Bazley's bounds for two electrons on a 3-sphere

Two electrons on the surface of a 3-sphere in ℝ⁴ have H = −½(∇₁² + ∇₂²) + V, with V = 5/r along the chord r, for unit radius. For a radius of 5 bohr the energy is E/25 hartree. E is the second level of symmetry ¹Fᵉ, whose states are functions of r times (ζ₁z₂ − ζ₂z₁)(ζ₁² − ζ₂²), with ζ = x + iy.

Bounds are rounded outwards (lower ones down, upper ones up). Gaps and other percentages come from the printed numbers.

Write the state as f(r) times the free state with orbital momenta 1 and 3. On f, H = 9 + K + V, and means ⟨…⟩ have the weight r⁶(4 − r²)^(5/2) on [0, 2]. Here Krᵏ = ¼k(k + 12) rᵏ − k(k + 5) rᵏ⁻², so Kr² = −14 + 7r² and Kr⁴ = −36r² + 16r⁴. ⟨Krᵏ⟩ = 0 and ⟨r⟩ = μ = (65536/15015)/π ≈ 1.389328 give ⟨r⁻¹⟩ = (13/24)μ, ⟨r²⟩ = 2, ⟨r³⟩ = (32/15)μ, ⟨r⁴⟩ = 9/2, ⟨r⁵⟩ = (256/51)μ, ⟨r⁶⟩ = 11, ⟨r⁷⟩ = (4096/323)μ, ⟨r⁸⟩ = 143/5 and ⟨r⁹⟩ = (32768/969)μ.

K has eigenfunctions f₀ = 1, f₁ = 1 − (1/2)r² and f₂ = 1 − (8/7)r² + (2/7)r⁴, at 0, 7 and 16, and ⟨f₁²⟩ = ⟨1 − r² + (1/4)r⁴⟩ = 1 − 2 + 9/8 = 1/8 and ⟨f₂²⟩ = ⟨1 − (16/7)r² + (92/49)r⁴ − (32/49)r⁶ + (4/49)r⁸⟩ = 1 − 32/7 + 414/49 − 352/49 + 572/245 = 1/35. If P projects on the first n, Schwarz's inequality gives Bazley's V ≥ P(PV⁻¹P)⁻¹P. K plus this smaller operator is an n × n matrix with all other levels untouched, so its levels are lower bounds. V⁻¹ = r/5 needs
⟨f₀|r|f₀⟩ = ⟨r⟩ = μ
⟨f₀|r|f₁⟩ = ⟨r − (1/2)r³⟩ = μ − (16/15)μ = −(1/15)μ
⟨f₁|r|f₁⟩ = ⟨r − r³ + (1/4)r⁵⟩ = μ − (32/15)μ + (64/51)μ = (31/255)μ
⟨f₀|r|f₂⟩ = ⟨r − (8/7)r³ + (2/7)r⁵⟩ = μ − (256/105)μ + (512/357)μ = −(1/255)μ
⟨f₁|r|f₂⟩ = ⟨r − (23/14)r³ + (6/7)r⁵ − (1/7)r⁷⟩ = μ − (368/105)μ + (512/119)μ − (4096/2261)μ = −(67/4845)μ
⟨f₂|r|f₂⟩ = ⟨r − (16/7)r³ + (92/49)r⁵ − (32/49)r⁷ + (4/49)r⁹⟩ = μ − (512/105)μ + (23552/2499)μ − (131072/15827)μ + (131072/47481)μ = (6493/237405)μ.
Normalized, V⁻¹ ≈ [[0.2779, −0.05239, −0.006447], [−0.05239, 0.2702, −0.06430], [−0.006447, −0.06430, 0.2660]], which is inverted before rounding.
For n = 2, inverting and adding K gives [[3.7354, 0.7242], [0.7242, 10.8409]], with second eigenvalue 7.28815 + √(3.55275² + 0.7242²) ≈ 10.914 < 16, so E − 9 ≥ 10.913.
For n = 3, inverting and adding K gives [[3.7554, 0.7955, 0.2833], [0.7955, 11.0948, 1.0091], [0.2833, 1.0091, 20.0104]], with second eigenvalue 11.061 < 27, so E − 9 ≥ 11.060.

From above, ⟨1/r − (1/2)r⟩ = (13/24)μ − (1/2)μ = (1/24)μ and ⟨1/r − r + (1/4)r³⟩ = (13/24)μ − μ + (8/15)μ = (3/40)μ give the Ritz matrix [[3.7628, 0.8187], [0.8187, 11.1680]], with second eigenvalue 7.4654 + √(3.7026² + 0.8187²) ≈ 11.257. Here are the bounds on E − 9, with gaps relative to V's shift of this level, about 4.09.
n | lower | upper | gap
2 | 10.913 | 11.258 | 8.4%
3 | 11.060 | 11.098 | 0.93%
4 | 11.0802 | 11.0899 | 0.24%
8 | 11.08776 | 11.08814 | 0.0093%
16 | 11.088095 | 11.088106 | 0.00027%
32 | 11.08810526 | 11.08810552 | 6.4×10⁻⁶%
The last step divides the gap by 0.00027/(6.4×10⁻⁶) ≈ 42 ≈ 2^5.4, and 95% of the rest is the lower bound's, measured from the middle of the final enclosure. Even functions miss the cusp f′(0)/f(0) = 5/6. Inner projections and Rayleigh–Ritz on 6 powers of r, odd ones included (20 ms), give 11.08810550626 ≤ E − 9 ≤ 11.08810550628. Altogether 20.08810550626 ≤ E ≤ 20.08810550628.